The scattering parameter of the potential e^(−r²) + 20e^(−16r²) in the d wave, bounded by its Born series

In the continuum in three dimensions, H = −∇² + g v(r) (ħ = 1, mass ½), with v(r) = e^(−r²) + 20e^(−16r²). At zero energy and ℓ = 2 the radial function R approaches r² − a/r³. How tightly do N Born terms confine a at g = −14 and g = 25, and what changes with ℓ = 3?

Bounds are rounded outwards (lower ones down, upper ones up), as is the limit on the eigenvalues x, but coefficients in formulas go to the nearest. Percentages, except shares of μ, come from the printed numbers.

In the Born series a = m₀g − m₁g² + m₂g³ − …, each order inserts v and the zero-energy Green function min(r, s)²/(5 max(r, s)³) once more. Piecewise Taylor polynomials enclose these nested integrals in 0.7 s:

m₀ = ∫ r⁶ v dr/5 = 12303√π/65536 ≈ 0.3327408
m₁ ≈ 0.005953600, m₂ ≈ 0.0001816519, m₃ ≈ 6.634093×10⁻⁶, m₄ ≈ 2.670586×10⁻⁷, m₅ ≈ 1.154910×10⁻⁸, m₆ ≈ 5.306941×10⁻¹⁰

These are moments of a positive measure μ on the eigenvalues x of the Birman–Schwinger kernel K = √v (−∇²)⁻¹ √v, and a = ∫ g dμ/(1 + gx). Here Tr K = 9/40 = 0.225 and Tr K³ ≈ 0.00026198, which exceeds each x³, so 0 < x < 1/15.6. For g > −15.6, Jensen's inequality for dμ shows that 0.332741g/(1 + 0.0178926g) is below a for repulsion and above it for attraction. For x dμ it gives a ≤ 0.332741g − 0.00595360g²/(1 + 0.0305113g). For (1 − 15.6x)dμ, whose mean is (m₁ − 15.6m₂)/(m₀ − 15.6m₁) ≈ 0.0130066, it gives a ≥ 0.300923g/(1 + 0.0130066g) + 0.0318179g/(1 + 5g/78). With m₀m₂ − m₁² ≈ 0.000024998, m₀m₃ − m₁m₂ ≈ 1.1260×10⁻⁶ and m₁m₃ − m₂² ≈ 6.4993×10⁻⁹, the two-point Gauss rule sharpens the first formula to (0.332741g + 0.00903381g²)/(1 + 0.0450423g + 0.000259998g²). Decimals are shown rounded, while these formulas, the Born sums and the bounds use unrounded ones. The tables use such rules for N moments, fixing nodes at the ends of the range as needed (Radau, Lobatto), and gaps are relative to a as found by direct integration.

At g = −14 the sector has no bound state, since 14 < 15.6:
N | Born sum | lower | upper | gap
1 | −4.658 | −45.5 | −4.65 | 582%
2 | −5.825 | −16.04 | −6.21 | 140%
3 | −6.324 | −9.50 | −6.69 | 40%
4 | −6.579 | −7.80 | −6.86 | 13%
5 | −6.722 | −7.27 | −6.934 | 4.8%
6 | −6.809 | −7.14 | −6.978 | 2.3%
7 | −6.865 | −7.083 | −7.005 | 1.1%
Direct integration (uncertified) gives −7.018, so the four-term sum misses by 6.3% and the Gauss rule by 2.3%.

At g = 25:
N | Born sum | lower | upper | gap
1 | 8.319 | 3.19 | 8.32 | 84%
2 | 4.598 | 5.74 | 6.89 | 19%
3 | 7.436 | 5.98 | 6.208 | 3.7%
4 | 4.844 | 6.101 | 6.151 | 0.82%
5 | 7.452 | 6.1141 | 6.1247 | 0.17%
6 | 4.633 | 6.1179 | 6.1204 | 0.041%
7 | 7.872 | 6.11883 | 6.11942 | 0.0096%
Direct integration (uncertified) gives 6.11916, so the upper bound has 64% of the slack at N = 4.

With ℓ = 3, R approaches r³ − a/r⁴:
m₀ = ∫ r⁸ v dr/7 = 983115√π/2097152 ≈ 0.8309011
m₁ ≈ 0.005253280, m₂ ≈ 0.00007269384, m₃ ≈ 1.292967×10⁻⁶
Now Tr K = 9/56 ≈ 0.16071 and Tr K³ ≈ 0.000051044, so 0 < x < 1/26. For g > −26, 0.794360g/(1 + 0.00484396g) + 0.0365412g/(1 + g/26) ≤ a ≤ 0.830901g − 0.00525328g²/(1 + 0.0138378g). At g = −14 that is −13.04 ≤ a ≤ −12.909, around the integrated −12.9312, a gap of 1.0% instead of 40%. The Gauss rule (0.830901g + 0.0122856g²)/(1 + 0.0211083g + 0.0000459670g²) gives a ≤ −12.9288. Numerically, the largest x is 1/31.72 instead of 1/17.54, and its share of μ 0.25% instead of 2.7%.